Delsarte–Yudin and Cohn–Woo three-point bounds for 9 axes on ℝP⁴ with the Coulomb repulsion 1/r

N = 9 undirected axes in ℝ⁵ act as classical particles. Two at an angle θ have the distance r = sin θ. The energy E sums 1/r over all 36 pairs, and E₀ is its minimum.

Bounds are rounded outwards (lower ones down, upper ones up). The percentages that pairs and triples leave or close come from the printed bounds.

With t = cos²θ, a pair has f(t) = 1/(1 − t)^(1/2). The zonal polynomials of ℝP⁴ are P₁ = (5t − 1)/4, P₂ = (21t² − 14t + 1)/8, P₃ = (429t³ − 495t² + 135t − 5)/64, P₄ = (2431t⁴ − 4004t³ + 2002t² − 308t + 7)/128, … By the addition theorem, each structure factor S_k = 1 + (2/9) Σ_pairs P_k(t) is a sum of squares. For h = Σ c_k P_k,
E = 40.5 c₀ − 4.5 h(1) + Σ_pairs (f − h) + 4.5 Σ_(k≥1) c_k S_k,
so E₀ ≥ 40.5 c₀ − 4.5 h(1) if h ≤ f and c₁, c₂, … ≥ 0.

Where should h touch f? The uniform moments are ⟨t^j⟩ = 1/5, 3/35, … If S₁ to S_m vanished, a particle's 8 partners would have Σ t^j = 9⟨t^j⟩ − 1 = 4/5, −8/35, … up to j = m. Rule m, the Gauss or Radau quadrature for these sums, puts w partners at each root t of a polynomial. As f's derivatives are nonnegative, its Hermite interpolant there is an h ≤ f. Each has c_k ≥ 0, and proves E₀ ≥ 4.5 Σ w f. The last column is the rule's own 1 + Σ w P_(m+1)(t), which no real configuration can make negative. All entries are calculated from the unrounded t and w.
m | polynomial | t (w) | f(t) | lower bound | S_(m+1)
1 | 10t − 1 | 1/10 (8) | 1.054 | 37.9473 | 0.81
At m = 2, the rule has a root outside (0, 1). Rule 1 has S₃ = 1.5, S₄ = 0.53, S₅ = 1.3, S₆ = 0.90, S₇ = 0.94, and nothing negative up to k = 12, so by duality those degrees add nothing.

The tangent at t = 0.1 is, to 5 decimals,
h = 1.05409 + 0.58561(t − 0.1)
= 0.99553 + 0.58561t
= 1.11265 + 0.46849 P₁.
Here f − h = (t − 0.1)² f⁽²⁾(ξ)/2 ≥ 0, h(1) = 1.58114 and E₀ ≥ 37.947.

Rule 1 needs equiangular axes with Σ_z (x·z)(z·y) = (9/5) x·y. Among the 7 triangles on a pair, positive minus negative products of cosines would number (−1/5)/√t = −0.6325, so 3.1838 would be positive, which isn't an integer. About one particle, each of its partners would see others at azimuthal cosines 0.24 (×3.184), −0.462 (×3.816), so (from the unrounded values) their structure factors on S³ would start 0, 0, 1.33, 0.59, 1.36, 1.66.

For three distinct particles x, y, z let u = x·y, v = x·z, p = y·z − uv and q = (1 − u²)(1 − v²). The zonal polynomials of the azimuths about x become Q₀ = 1, Q₁ = p, Q₂ = (4p² − q)/3, Q₃ = 2p³ − pq, Q₄ = (16p⁴ − 12p²q + q²)/5, Q₅ = (16p⁵ − 16p³q + 3pq²)/3, … Averaged over triples, for i, j of the parity of k, M_k[i, j] = 7⟨u^i v^j Q_k⟩ + ⟨u^(i+j) (1 − u²)^k⟩ is positive semidefinite, by the same addition theorem, and the Gram determinant requires q ≥ p². A semidefinite program adds this up to total degree D, and interval arithmetic verifies its bound.
D | moments | nearest shells t (w) with w > 0.06, uncertified | lower bound | seconds
8 | 14 | 0.1 (8) | no gain | 0.1
12 | 33 | 0.1 (8) | no gain | 0.2
16 | 63 | 0.1 (8) | no gain | 0.6
20 | 107 | 0.1 (8) | no gain | 4.2

The best of 1000 numerical descents has, numerically, 2 kinds of site (6 + 3). Its pairs lie at t = 0.04298 (×6), 0.04344 (×3), 0.05348 (×3), 0.05910 (×6), 0.14169 (×12), 0.16671 (×6), where f = 1.022, 1.022, 1.028, 1.031, 1.079, 1.095 (at the unrounded t). Its verified energy gives 37.9473 ≤ E₀ ≤ 37.9954. Random positions average 42.412, so the correlation energy (the amount that the upper bound saves) is 4.417. Pairs alone leave 1.1% of the correlation energy. Triples close 0% of that at D = 8, 0% at D = 12, 0% at D = 16 and 0% at D = 20, leaving 1.1%.